Checking a proposed bound for the transverse-field Ising model on two triangles that share a side

Each site has a spin ½ with Pauli matrices X, Y, Z, and a string is a product of these. A bound on the lowest eigenvalue E₀ is claimed by adding the numbered lines. Is the proof sound, and is the claim true?
  (a) H = −Z₁Z₂ − Z₁Z₃ − Z₂Z₃ − Z₂Z₄ − Z₃Z₄ − 2X₁ − X₂ − X₃ − 2X₄
    (1) −2X₁ ≥ −2
    (2) −X₂ − Z₂Z₃ ≥ −√2, as these anticommute
    (3) −X₃ − Z₁Z₃ ≥ −√2, as these anticommute
    (4) −2X₄ − Z₂Z₄ ≥ −√5, as these anticommute
    (5) −Z₃Z₄ ≥ −1
    Claim: E₀ ≥ −3 − 2√2 − √5
  (b) H = −4Z₁Z₂ − 4Z₁Z₃ − 2Z₂Z₃ − 4Z₂Z₄ − 4Z₃Z₄ − 2X₁ − 3X₂ − 2X₃ − 2X₄
    (1) −2X₁ − 4Z₁Z₂ ≥ −2√5, as these anticommute
    (2) −3X₂ − 2Z₂Z₃ − 4Z₂Z₄ ≥ −√29, as these anticommute
    (3) −2X₃ − 4Z₁Z₃ ≥ −2√5, as these anticommute
    (4) −2X₄ − 4Z₃Z₄ ≥ −2√5, as these anticommute
    Claim: E₀ ≥ −6√5 − √29

Proved bounds are rounded outwards (lower ones down, upper ones up). Percentages come from the rounded numbers as printed.

(a) Line by line:
(1) (−2X₁)² = 4, so the minimum is −2.
(2) (−X₂ − Z₂Z₃)² = 2, so the minimum is −√2.
(3) (−X₃ − Z₁Z₃)² = 2, so the minimum is −√2.
(4) (−2X₄ − Z₂Z₄)² = 5, so the minimum is −√5.
(5) (−Z₃Z₄)² = 1, so the minimum is −1.
The left sides add up to H − (−Z₁Z₂), not to H. With the missing term bounded by its size, the argument proves only E₀ ≥ −2 − √2 − √2 − √5 − 1 − 1 = −4 − 2√2 − √5 ≥ −9.0645, against the claimed −3 − 2√2 − √5 ≈ −8.0645.

For an upper bound, start from the state with X₁ = X₂ = X₃ = X₄ = 1. With c = cos θ and s = sin θ, U = exp(iθG/2) has U†PU = cP + i·sPG if P anticommutes with G. Apply U in turn for
  G = Y₂Z₃, c₁ = 15/17, s₁ = 8/17
  G = Y₁Z₂, c₂ = 15/17, s₂ = 8/17
  G = Z₂Y₄, c₃ = 15/17, s₃ = 8/17
  G = Y₃Z₄, c₄ = 12/13, s₄ = 5/13
Only products of the fixed strings have nonzero means in the starting state, so ⟨Z₁Z₂⟩ = s₂ = 8/17, ⟨Z₁Z₃⟩ = s₁s₂c₄ + c₁s₂s₃s₄ = 17856/63869, ⟨Z₂Z₃⟩ = s₁c₄ + c₁s₃s₄ = 2232/3757, ⟨Z₂Z₄⟩ = s₃ = 8/17, ⟨Z₃Z₄⟩ = s₁s₃c₄ + c₁s₄ = 2043/3757, ⟨X₁⟩ = c₂ = 15/17, ⟨X₂⟩ = c₁c₂c₃ = 3375/4913, ⟨X₃⟩ = c₁c₄ − s₁s₃s₄ = 2740/3757, ⟨X₄⟩ = c₃c₄ = 180/221. This gives ⟨H⟩ = −8/17 − 17856/63869 − 2232/3757 − 8/17 − 2043/3757 − 2·(15/17) − 3375/4913 − 2740/3757 − 2·(180/221) ≤ −7.1685. That does not contradict the claim.

On any set of mutually anticommuting strings P, Σ⟨P⟩² ≤ 1, because the operator Σ⟨P⟩P has the mean Σ⟨P⟩² and squares to that same number. These inequalities can be added with weights. The weighted sets
  6 × {Z₁Z₂, X₁}
  4 × {Z₁Z₃, X₁}
  2 × {Z₁Z₃, X₃}
  5 × {Z₂Z₃, X₂}
  1 × {Z₂Z₃, X₃}
  6 × {Z₂Z₄, X₄}
  2 × {Z₃Z₄, X₃}
  4 × {Z₃Z₄, X₄}
add up to 6⟨Z₁Z₂⟩² + 6⟨Z₁Z₃⟩² + 6⟨Z₂Z₃⟩² + 6⟨Z₂Z₄⟩² + 6⟨Z₃Z₄⟩² + 10⟨X₁⟩² + 5⟨X₂⟩² + 5⟨X₃⟩² + 10⟨X₄⟩² ≤ 30. By Cauchy–Schwarz, with each squared coupling divided by its coefficient in that sum,
  ⟨H⟩² ≤ 30·(1/6 + 1/6 + 1/6 + 1/6 + 1/6 + 4/10 + 1/5 + 1/5 + 4/10) = 61,
so E₀ ≥ −√61 ≥ −7.8103. The claim is true, though its proof was not sound.

Hence −7.8103 ≤ E₀ ≤ −7.1685, a gap of 9.0% of the trial energy's depth below the spectrum's mean (at 0). Numerically (uncertified) E₀ ≈ −7.3570, so the lower bound has 71% of the slack.

(b) Line by line:
(1) (−2X₁ − 4Z₁Z₂)² = 20, so the minimum is −2√5.
(2) Z₂Z₃ and Z₂Z₄ commute, and leave the cross term 2(−2Z₂Z₃)(−4Z₂Z₄) = 16Z₃Z₄. The square is 29 + 16Z₃Z₄, so the minimum is −3√5, not −√29.
(3) (−2X₃ − 4Z₁Z₃)² = 20, so the minimum is −2√5.
(4) (−2X₄ − 4Z₃Z₄)² = 20, so the minimum is −2√5.
The left sides add up to H. With line (2) corrected, the argument proves only E₀ ≥ −2√5 − 3√5 − 2√5 − 2√5 = −9√5 ≥ −20.1247, against the claimed −6√5 − √29 ≈ −18.8016.

For an upper bound, take these blocks side by side (unnormalized, with Z = 1 on ↑):
  7|↑↑⟩ + |↑↓⟩ + |↓↑⟩ on sites 1 and 3, with ⟨X₁⟩ = ⟨X₃⟩ = 14/51, ⟨Z₁⟩ = ⟨Z₃⟩ = 49/51, ⟨Z₁Z₃⟩ = 47/51
  7|↑↑⟩ + |↑↓⟩ + |↓↑⟩ on sites 2 and 4, with ⟨X₂⟩ = ⟨X₄⟩ = 14/51, ⟨Z₂⟩ = ⟨Z₄⟩ = 49/51, ⟨Z₂Z₄⟩ = 47/51
A term's mean is the product of its parts' means in the blocks. This gives ⟨H⟩ = −4·(49/51)·(49/51) − 4·(47/51) − 2·(49/51)·(49/51) − 4·(47/51) − 4·(49/51)·(49/51) − 2·(14/51) − 3·(14/51) − 2·(14/51) − 2·(14/51) ≤ −19.0742. That is below the claimed bound, so the claim is false.

Hence −20.1247 ≤ E₀ ≤ −19.0742, a gap of 5.5% of the trial energy's depth below the spectrum's mean (at 0). Numerically E₀ ≈ −19.2335, so the lower bound has 85% of the slack.